Spin conditions in density-matrix bounds: ScF⁺, (7e, 8o)

The bond length is set to 1.76 Å. H is the Coulomb Hamiltonian of 7 electrons in the 8 natural orbitals of a ²A₁ CASSCF/def2-SVP solution, with 11 inner orbitals (7 a₁, 2 b₁, 2 b₂) kept full. This finite model is defined by its integrals in double precision, and its lower bounds say nothing about the continuum.

Orbitals (C2v labels; main atomic weights; outer means beyond the valence shells):
1 (a₁): σ on F; F 2p 84%, Sc 3d 10%
2 (b₁), 3 (b₂): F 2pπ
4 (a₁): Sc 3dδ
5 (b₁), 6 (b₂): outer F pπ
7 (a₁): partly outer F pσ
8 (a₂): outer F dδ

The determinant Φ with occupations |22210000⟩ and unpaired spins up lies at −858.8570 hartree. E is H's lowest doublet eigenvalue, in millihartree (mEh) from there, and −E will be called the correlation energy. How much does each way of imposing the spin tighten the lower bound, and can the bounds order the doublet and the quartet of this H?

Energy bounds are rounded outwards (lower ones down, upper ones up). The gaps and percentages that follow come from the printed numbers.

⟨H⟩ is linear in the one- and two-electron density matrices (the moments), so its minimum under conditions that every state obeys is a lower bound, here certified in interval arithmetic. The minimizing moments are called the optimum. With annihilators a, occupations n = a†a and their total N, ⟨B†B⟩ ≥ 0 for any linear combination B of monomials aa (D), a†a† (Q) or a†a (G). For aaa (T1) or a†aa (T2), the three-electron terms cancel in ⟨B†B + BB†⟩ ≥ 0. T2′ is ⟨B†B + CC†⟩ ≥ 0, where C is of type a†aa and B adds single annihilators to it.

Full CI (594 ²A₁ functions) gives a state Ψ with the leading weights |22210000⟩ 0.969, |21111100⟩ 0.0065, |11211010⟩ 0.0058, |12110110⟩ 0.0058, |20212000⟩ 0.0038, |22010200⟩ 0.0038 and occupations 1.980, 1.978, 1.978, 1.000, 0.021, 0.021, 0.020, 0.001. Ψ proves E ≤ −105.314 and is numerically exact, so a lower bound's gap to that is its own slack. The lowest quartet (⁴A₁, led by |21211000⟩ 0.454, |22110100⟩ 0.454) is at most 823.391 and the lowest sextet (⁶A₁, led by |21111100⟩ 0.842, |12110110⟩ 0.072) is at most 1783.2.

With only ⟨X(N − 7)⟩ = 0, for X = 1 or a†a, every spin is admitted. ⟨X(S_z − 1/2)⟩ = 0 admits every S ≥ 1/2. ⟨S²⟩ = 3/4 can also be put on spin-averaged moments. One can also fix ⟨S²⟩ together with any S_z of the doublet. In the top component, S_z = 1/2, which is Ψ's and has 4 ↑ and 3 ↓ electrons, ⟨S₋S₊⟩ = 3/4 − 1/2×3/2 = 0, so ⟨XS₊⟩ = 0 as well.

Lower bounds on E, with gaps over the correlation energy (– was not run):
imposed | moments | DQG | DQG+T1 | DQG+T1+T2′ | seconds | ⟨S²⟩ at DQG
no spin | 319 | −109.69 (4.2%) | −107.74 (2.3%) | −105.571 (0.24%) | 0.2/0.4/2.5 | 0.76
S², averaged | 319 | −109.69 (4.2%) | −107.73 (2.3%) | −105.571 (0.24%) | 0.1/0.3/1.7 | 0.75
S_z = 1/2 alone | 804 | −108.36 (2.9%) | −107.47 (2.0%) | – | 0.7/1.6 | 0.75
S², S_z = 1/2, S₊ | 804 | −108.27 (2.8%) | −107.45 (2.0%) | −105.561 (0.23%) | 0.8/1.4/12 | 0.75

The top component closes 32% of the averaged DQG gap.

Even in the top component, the DQG optimum violates T1, for example on orbitals 1 [σ on F], 4 [Sc 3dδ] and 7 [partly outer F pσ]. Take B₁ = a₄↑a₁↓a₁↑ and B₂ = a₇↓a₇↑a₄↑ (braces are anticommutators).
rounded mean of | Ψ | DQG
{B₁†, B₁} = n₁↑n₁↓n₄↑ + (1−n₁↑)(1−n₁↓)(1−n₄↑) = 1 − n₁↑ − n₁↓ − n₄↑ + n₁↑n₁↓ + n₁↑n₄↑ + n₁↓n₄↑ | 0.9840 | 0.9836
{B₂†, B₂} = n₄↑n₇↑n₇↓ + (1−n₄↑)(1−n₇↑)(1−n₇↓) | 0.0039 | 0.0037
{B₁†, B₂} = [n₄↑ + (1−n₄↑)]a†₁↑a†₁↓a₇↓a₇↑ = a†₁↑a†₁↓a₇↓a₇↑ | −0.0599 | −0.0644
In the last column the cross term's size exceeds the Cauchy–Schwarz limit √(0.9836×0.0037) = 0.0603. For B = B₁ + 13B₂, ⟨B†B + BB†⟩ = 0.9836 + 169×0.0037 − 26×0.0644 = −0.0655, against 0.0857 in Ψ. Alone, this 2×2 block gives E ≥ −108.25, closing 0.7% of the gap.

There too, the DQG optimum violates T2, for example on orbitals 1 [σ on F], 7 [partly outer F pσ] and 8 [outer F dδ]. Take B₁ = a†₈↑a₁↓a₁↑ and B₂ = a†₈↑a₇↓a₇↑.
rounded mean of | Ψ | DQG
{B₁†, B₁} = n₁↑n₁↓(1−n₈↑) + (1−n₁↑)(1−n₁↓)n₈↑ = n₈↑ + n₁↑n₁↓ − n₁↑n₈↑ − n₁↓n₈↑ | 0.9835 | 0.9835
{B₂†, B₂} = n₇↑n₇↓(1−n₈↑) + (1−n₇↑)(1−n₇↓)n₈↑ | 0.0045 | 0.0038
{B₁†, B₂} = [(1−n₈↑) + n₈↑]a†₁↑a†₁↓a₇↓a₇↑ = a†₁↑a†₁↓a₇↓a₇↑ | −0.0599 | −0.0644
In the last column the cross term's size exceeds the Cauchy–Schwarz limit √(0.9835×0.0038) = 0.0611. For B = B₁ + 13B₂, ⟨B†B + BB†⟩ = 0.9835 + 169×0.0038 − 26×0.0644 = −0.0487, against 0.1866 in Ψ. Alone, this 2×2 block gains next to nothing.

With averaged moments, the DQG optimum violates T1, for example on orbitals 4 [Sc 3dδ] and 7 [partly outer F pσ]. For B = a₇↑a₄↓a₄↑, {B†, B} = n₄↑n₄↓n₇↑ + (1−n₄↑)(1−n₄↓)(1−n₇↑) = 1 − n₄↑ − n₄↓ − n₇↑ + n₄↑n₄↓ + n₄↑n₇↑ + n₄↓n₇↑ has the rounded mean 0.000 in the averaged Ψ, but −0.004 in that optimum.

The quartet is bounded with averaged moments and ⟨S²⟩ = 15/4. With the top component's bounds and the two trial energies, that encloses its height above the doublet.
conditions | quartet ≥ | at least | at most
DQG | 460 | 460 − (−105.314) = 565.314 | 823.391 − (−108.27) = 931.661
DQG+T1 | 479 | 479 − (−105.314) = 584.314 | 823.391 − (−107.45) = 930.841
DQG+T1+T2′ | 481 | 481 − (−105.314) = 586.314 | 823.391 − (−105.561) = 928.952
DQG proves that the doublet is the lower of the two in these orbitals, and the last rung pins the splitting to a width of 342.638, or 37% of the trial energies' difference.